Beyond T2 with three-electron density matrices: the thiocyanate ion (NCS⁻) with S–C–N at 90°, (6e, 5o)

The model geometry is linear, with these bond lengths in Å: C–S 1.66; C–N 1.18. From there the angle S–C–N is set to 90°. H is the Coulomb Hamiltonian of 6 electrons in the 5 natural orbitals of a ¹A′ CASSCF/cc-pVDZ solution, with 12 inner orbitals (10 a′, 2 a″) kept full. This finite model is defined by its integrals in double precision, and its lower bounds say nothing about the continuum.

Orbitals (Cs labels; main atomic weights):
1 (a′): mixed; N 2s 39%, S 3p 19%, N 2p 17%
2 (a′): in-plane π(C–N); C 2p 40%, N 2p 35%
3 (a″): π(C–N); N 2p 65%, C 2p 32%
4 (a′): in-plane π*(C–N); N 2p 60%, C 2p 20%
5 (a″): π*(C–N); C 2p 59%, N 2p 35%

The determinant Φ with occupations |22200⟩ lies at −489.7520 hartree. E is H's lowest singlet eigenvalue, in millihartree (mEh) from there, and −E will be called the correlation energy. How much of the gap that the two-electron conditions leave do the four three-electron conditions close, and which of them matter?

Energy bounds are rounded outwards (lower ones down, upper ones up). The gaps and percentages that follow come from the printed numbers, and are rounded up where marked ≤.

⟨H⟩ is linear in the one- and two-electron density matrices (the moments), so its minimum under conditions that every state obeys is a lower bound, here certified in interval arithmetic. The minimizing moments are called the optimum. With annihilators a, occupations n = a†a and their total N, ⟨B†B⟩ ≥ 0 for any linear combination B of monomials aa (D), a†a† (Q) or a†a (G). For aaa (T1) or a†aa (T2), the three-electron terms cancel in ⟨B†B + BB†⟩ ≥ 0. The moments are spin-invariant, and obey the sum rules ⟨X(N − 6)⟩ = ⟨XS_z⟩ = 0 for X = 1 or a†a.

Full CI (28 ¹A′ functions) gives a state Ψ with the leading weights |22200⟩ 0.942, |21111⟩ 0.021, |22002⟩ 0.015, |20220⟩ 0.012, |02220⟩ 0.0055, |02202⟩ 0.0013. Ψ proves E ≤ −72.6961 and is numerically exact, so a lower bound's gap to that is its own slack. With two-electron moments alone:
conditions | E ≥ | gap | gap over −E | seconds
DQG | −76.28 | 3.5839 | 4.9% | 0.1
DQG+T1 | −74.495 | 1.7989 | 2.5% | 0.2
DQG+T1+T2 | −73.116 | 0.4199 | 0.58% | 0.4

T1 and T2 each ask only that a sum of two squares be positive. With three-electron moments as further unknowns, each square can be held positive alone: ⟨B†B⟩ ≥ 0 for B of type aaa (D3) and a†a†a† (Q3), which add up to T1, and a†aa (E3) and a†a†a (F3), which add up to T2. The sum rules, now also with X = a†a†aa, tie the 20 electron triples to the 15 pairs. The unknowns grow from 106 to 557, and the new conditions are matrices of these sizes, by spatial symmetry.
operators | a′ | a″
D3, Q3, spin 1/2 | 20 | 20
D3, Q3, spin 3/2 | 4 | 6
E3, F3, spin 1/2 | 63 | 62
E3, F3, spin 3/2 | 24 | 26

Each line below adds some of them to DQG+T1+T2. An eigenvalue is the least value of a condition's mean square over B with coefficients of norm 1, and the last column has those below −10⁻⁵ of the conditions left out, at the optimum found. That optimum is uncertified. Its three-electron moments do not enter ⟨H⟩ and need not be unique, so one violated inequality can sometimes be mended at no cost, even where the whole condition cannot.
added | E ≥ | gap over −E | share of the DQG+T1+T2 gap closed | seconds | eigenvalues
D3 and Q3 | −73.101 | 0.56% | 3.6% | 0.9 | E3 −0.0023, F3 −0.0026
E3 | −72.7071 | 0.015% | 97% | 1.3 | Q3 −0.00014, F3 −0.00024
F3 | −72.6962 | ≤ 0.00014% | 99.98% | 1.1 | –
E3 and F3 | −72.6962 | ≤ 0.00014% | 99.98% | 1.2 | –
all four | −72.6962 | ≤ 0.00014% | 99.98% | 1.2 | –

With D3 and Q3, the optimum violates F3, for example on orbitals 2 [in-plane π(C–N)], 3 [π(C–N)], 4 [in-plane π*(C–N)] and 5 [π*(C–N)]. Take B₁ = a†₄↑a†₅↓a₃↓, B₂ = a†₄↑a†₅↑a₃↑ and B₃ = a†₂↓a†₄↑a₄↓.
rounded mean of | Ψ | optimum
B₁†B₁ = n₃↓(1−n₄↑)(1−n₅↓) = n₃↓ − n₃↓n₄↑ − n₃↓n₅↓ + n₃↓n₄↑n₅↓ | 0.94870 | 0.94796
B₂†B₂ = n₃↑(1−n₄↑)(1−n₅↑) | 0.94505 | 0.94423
B₃†B₃ = (1−n₂↓)(1−n₄↑)n₄↓ | 0.00985 | 0.00997
B₁†B₂ = −(1−n₄↑)a†₃↓a†₅↑a₅↓a₃↑ | 0.00454 | 0.00427
B₁†B₃ = −(1−n₄↑)a†₂↓a†₃↓a₅↓a₄↓ | 0.05371 | 0.05524
B₂†B₃ = −(1−n₄↑)a†₂↓a†₃↑a₅↑a₄↓ | 0.07973 | 0.08096
For B = 2B₁ + 3B₂ − 33B₃, the last column gives ⟨B†B⟩ = 4×0.94796 + 9×0.94423 + 1089×0.00997 + 12×0.00427 − 132×0.05524 − 198×0.08096 = −0.12328, against 0.20512 in Ψ. T2 lets this pass, because the optimum's ⟨BB†⟩ is about 10, which makes up for it. Imposing this 3×3 block alone gives E ≥ −73.094, closing 1.7% of the gap of that rung.

With E3, the optimum violates F3, for example on orbitals 2 [in-plane π(C–N)], 3 [π(C–N)], 4 [in-plane π*(C–N)] and 5 [π*(C–N)]. Take B₁ = a†₄↑a†₅↑a₃↓, B₂ = a†₂↑a†₅↑a₃↓ and B₃ = a†₂↑a†₃↑a₅↓.
rounded mean of | Ψ | optimum
B₁†B₁ = n₃↓(1−n₄↑)(1−n₅↑) = n₃↓ − n₃↓n₄↑ − n₃↓n₅↑ + n₃↓n₄↑n₅↑ | 0.941948 | 0.941926
B₂†B₂ = (1−n₂↑)n₃↓(1−n₅↑) | 0.011643 | 0.011631
B₃†B₃ = (1−n₂↑)(1−n₃↑)n₅↓ | 0.001092 | 0.001103
B₁†B₂ = −n₃↓(1−n₅↑)a†₂↑a₄↑ | −0.001346 | −0.001351
B₁†B₃ = a†₃↓a₅↑a₄↑a†₂↑a†₃↑a₅↓ = a†₂↑a†₃↑a†₃↓a₅↓a₅↑a₄↑ | −0.005709 | −0.005636
B₂†B₃ = −(1−n₂↑)a†₃↑a†₃↓a₅↓a₅↑ | 0.003516 | 0.003550
For B = B₁ − 41B₂ + 134B₃, the last column gives ⟨B†B⟩ = 0.941926 + 1681×0.011631 + 17956×0.001103 + 82×0.001351 − 268×0.005636 − 10988×0.003550 = −0.107961, against 0.068335 in Ψ. T2 lets this pass, because the optimum's ⟨BB†⟩ is about 15719, which makes up for it. Imposing this 3×3 block alone gives E ≥ −72.7064, closing 6.4% of the gap of that rung.

The optima can be compared with Ψ. In this selection, n with no arrow counts both spins, and S is an orbital's spin.
rounded mean of | Ψ | all four | DQG+T1+T2 | DQG
n₁ | 1.985 | 1.985 | 1.985 | 1.984
n₂ | 1.951 | 1.951 | 1.950 | 1.945
n₃ | 1.944 | 1.944 | 1.944 | 1.938
n₄ | 0.060 | 0.060 | 0.061 | 0.067
n₅ | 0.059 | 0.059 | 0.060 | 0.066
a†₅↑a†₅↓a₃↓a₃↑ | −0.124 | −0.124 | −0.124 | −0.132
a†₄↑a†₄↓a₂↓a₂↑ | −0.109 | −0.109 | −0.110 | −0.117
a†₄↑a†₄↓a₁↓a₁↑ | −0.073 | −0.073 | −0.074 | −0.077
S₃·S₅ | −0.014 | −0.014 | −0.014 | −0.013
S₂·S₄ | −0.014 | −0.014 | −0.014 | −0.013

So −72.6962 ≤ E ≤ −72.6961. The three-electron conditions close the gap to 0.0001 mEh, for 3.0 times the run time.